LiH³⁺ at a bond length of 1.5, lowest π state: finding a lower bound with a short, complete proof

An electron moves around two fixed nuclei on the z axis: A, of charge 3, at z = −0.75, and B, of charge 1, at z = 0.75. Its distances are a from A and b from B. E is the lowest level with angular momentum 1 about the z axis. In atomic units, without the constant Coulomb energy between A and B,
  H = −∇²/2 + V, with V = −3/a − 1/b.
A large variational calculation gives a computed E, which guides the searches but is not used in the proofs. The task is to prove a lower bound without a basis set, and to find an upper bound.

The configurations are |a − b| ≤ 1.5 ≤ a + b. Let c = (a² + b² − 2.25)/(2ab), the cosine of the angle between the directions to A and B. The lowest state is unique and has no nodes beyond those that its symmetry forces, so it is χ times a function of a and b, where χ = x + iy. As ∇²χ = 0, ∇²(χf) = χΔf, where Δf = ∇²f + 2∇χ·∇f/χ. Then
  |∇a|² = 1, |∇b|² = 1, ∇a·∇b = c, Δa = 4/a, Δb = 4/b.

The local energy of φ = χ exp(−S) is
  W = Hφ/φ = V + ΔS/2 − |∇S|²/2.
For any state ψ of this form, integration by parts gives ⟨ψ|H − W|ψ⟩ = ∫|∇ψ − ψ∇φ/φ|²/2 ≥ 0, so E ≥ inf W (Barta's inequality). Here S must be finite inside the region. It may have cusps, but no kink across a surface, which would add a delta function to W. To be checked by hand, the proof must be short, so allow at most 30 terms in the numerator of W minus a constant, as one fraction in a and b. Limits are for ε → 0⁺. Proved bounds are rounded outwards, the window comes from the printed bounds, and its percentage is rounded up.

A beam search adds simple terms to S one at a time, within that limit, with constants sized from the variational calculation. At each step it keeps up to three forms of S, judged by their gap to the computed E and the length of the numerator, and in all it tries about 60. The steps below retrace the start of the winning form, and show in hindsight that all but the last fall short of the final bound. Each new term is compared with others that are picked afterwards, from those that do clearly worse, or from the best few of those that are too long for the search.

Start with S = αa + βb, for which
  W = (2α − 3)/a + (2β − 1)/b − α²/2 − β²/2 − αβc.
A search over simple configurations finds a few that bound inf W from above.
  At a = 1.5 + ε, b = ε (at B), εW tends to C₁ = 2β − 1, which must not be negative.
  At a = 1, b = 2.5 (on the axis, on the side of A), W is W₁ = −α²/2 − αβ − β²/2 + 2α + 4β/5 − 17/5.
So inf W ≤ W₁ + 3C₁/5 = −α²/2 − αβ − β²/2 + 2α + 2β − 4 = −2 − (α + β − 2)²/2. Whatever the coefficients, that is at most −2.

Some candidates for a term γf, with all the coefficients optimized (computed):
  f | terms in the numerator | best γ | inf W
  (a − b)²/(1 + (a − b)²) | 66 | −0.24 | −1.86
  ln(6.5 − a + b) | 15 | 4.5 | −1.68
  ln(1 + (a − b)²) | 28 | −0.14 | −1.75
  b/(2 + a) | 21 | −1.0 | −1.93
  a²/(1 + a) | 18 | no gain (meaning under about 1% of what is left to gain)
The winning form has f = ln(6.5 − a + b), for which Δf = −4/(a(6.5 − a + b)) + 4/(b(6.5 − a + b)) + 2(c − 1)/(6.5 − a + b)², so that S = αa + βb + γ ln(6.5 − a + b).
The winning form has one more term, ln(3 + a), which raises inf W to about −1.677 (computed). But no short proof is found beyond this step, so stop here.
This step's optimum has α ≈ 2.11, β ≈ −0.366 and γ ≈ 4.51. To leave room to round the coefficients, aim for E ≥ −1.687. No short proof of that is found, nor of E ≥ −1.69, so settle for E ≥ −1.7.

Round the coefficients to fractions one at a time, optimizing the rest again. Repeat with larger denominators, and keep the shortest proof found. With S = 11a/5 − 9b/20 + 5 ln(6.5 − a + b),
  ∂S/∂a = 11/5 − 5/(6.5 − a + b) = (93 − 22a + 22b)/(5(13 − 2a + 2b))
  ∂S/∂b = 5/(6.5 − a + b) − 9/20 = (83 + 18a − 18b)/(20(13 − 2a + 2b))
  ΔS = 44/(5a) − 9/(5b) − 20/(a(6.5 − a + b)) + 20/(b(6.5 − a + b)) + 10(c − 1)/(6.5 − a + b)²
Multiply W + 1.7 by D = 800ab(13 − 2a + 2b)², which is positive, one part at a time:
  D(V + 1.7) = −135200a − 405600b + 41600a² + 313040ab − 124800b² − 3200a³ − 73920a²b + 86720ab² − 9600b³ + 5440a³b − 10880a²b² + 5440ab³
  DΔS/2 = −18000 + 86320a + 386880b + 13440a² − 172480ab + 159040b² − 2880a³ + 19840a²b − 31040ab² + 14080b³
  D|∇S|²/2 = 16ab(93 − 22a + 22b)² + (83 + 18a − 18b)(93 − 22a + 22b)(−9 + 4a² + 4b²) + ab(83 + 18a − 18b)²
    = −69471 + 1368a − 1368b + 34440a² + 138145ab + 34440b² − 608a³ − 61876a²b + 61876ab² + 608b³ − 1584a⁴ + 11236a³b − 19304a²b² + 11236ab³ − 1584b⁴
  N = D(W + 1.7) = 51471 − 50248a − 17352b + 20600a² + 2415ab − 200b² − 5472a³ + 7796a²b − 6196ab² + 3872b³ + 1584a⁴ − 5796a³b + 8424a²b² − 5796ab³ + 1584b⁴
Put a = 3/2 − 3v/2 + w and b = 3v/2 + w, with 0 ≤ v ≤ 1 and w ≥ 0. Then
  N = 12000 − 17625v − 19750w + 90315v² − 23700vw + 13500w² − 155979v³ − 7110v²w + 16200vw² + 117369v⁴ + 4860v²w²
Rounding each coefficient down gives N ≥ 30Q, where
  Q = 400 − 590v − 660w + 3010v² − 790vw + 450w² − 5200v³ − 237v²w + 540vw² + 3900v⁴ + 162v²w²
    Its terms come closest to cancelling near v = 0.52, w = 0.75, so try simple squares, including some that are small there, and choose among them by linear programming:
    = 800v²(1 − 2v)² + (3 − 4w)²(55 + 66v + 20v²)/2 + 150(1 − 2v)²(1 − v)² + 100v²(1 − v)² + 5/2 + 13v + 70v² + 2vw + 10w² + 3v²w + 12vw² + 2v²w²
In the final forms, every term is a product of squares and of factors that are nonnegative in the allowed ranges, so W ≥ −1.7 everywhere, and E ≥ −1.7.

For an upper bound, try ψ = χP exp(−S), with S = α(a + b) and P a polynomial. With the parameters optimized (computed), a constant polynomial gives −1.5422. Add up to three more terms, one at a time, for as long as each closes at least 5% of the gap to the computed E and leaves the working short.
For the first of them, 13 candidates are tried. The best, and a few of those that do clearly worse, would give:
  (a − b)⁴: −1.5446
  a²: −1.5632
  b³: −1.6553
  b²: −1.6511
Keep b³.
The other 12 are tried for the next term, and are listed in the same way:
  (a − b)²: −1.6555
  b: −1.6601
  (a + b)²: −1.6558
Keep b.
The other 11 are tried for the next term, and are listed in the same way:
  (a − b)²: −1.6608
  a⁴: −1.6601
  b⁴: −1.6626
  (a + b)²: −1.6608
  a³: −1.6602
Keep b⁴.

Take S = 10(a + b)/7 and P = 4 + b³ + 9b + b⁴. By the variational principle E ≤ ⟨WP² + |∇P|²/2⟩/⟨P²⟩, where ⟨X⟩ is the mean of X with weight |χ|² exp(−2S). Here
  W = V + ΔS/2 − |∇S|²/2 = −1/(7a) + 13/(7b) − 100(1 + c)/49
  P² = 16 + 72b + 81b² + 8b³ + 26b⁴ + 18b⁵ + b⁶ + 2b⁷ + b⁸
  |∇P|²/2 = (9 + 3b² + 4b³)²/2
Put a = 0.75(λ + μ) and b = 0.75(λ − μ). The volume element times |χ|² is proportional to (1 − μ²)(λ² − 1)(λ² − μ²), with μ from −1 to 1 and λ from 1 to ∞. Every integrand is then a polynomial times exp(−kλ), and the integrals Aₙ of λⁿ exp(−kλ) obey Aₙ = A₀ + nAₙ₋₁/k.
With the exact means, ⟨P²⟩ ≈ 826.162 and ⟨WP² + |∇P|²/2⟩ ≈ −1373.54, which proves E ≤ −1.6625.

Together, −1.7 ≤ E ≤ −1.6625, a window of 0.0375. The continuum for this symmetry starts at 0, so the state is bound, and the window is at most 2.3% of its binding energy.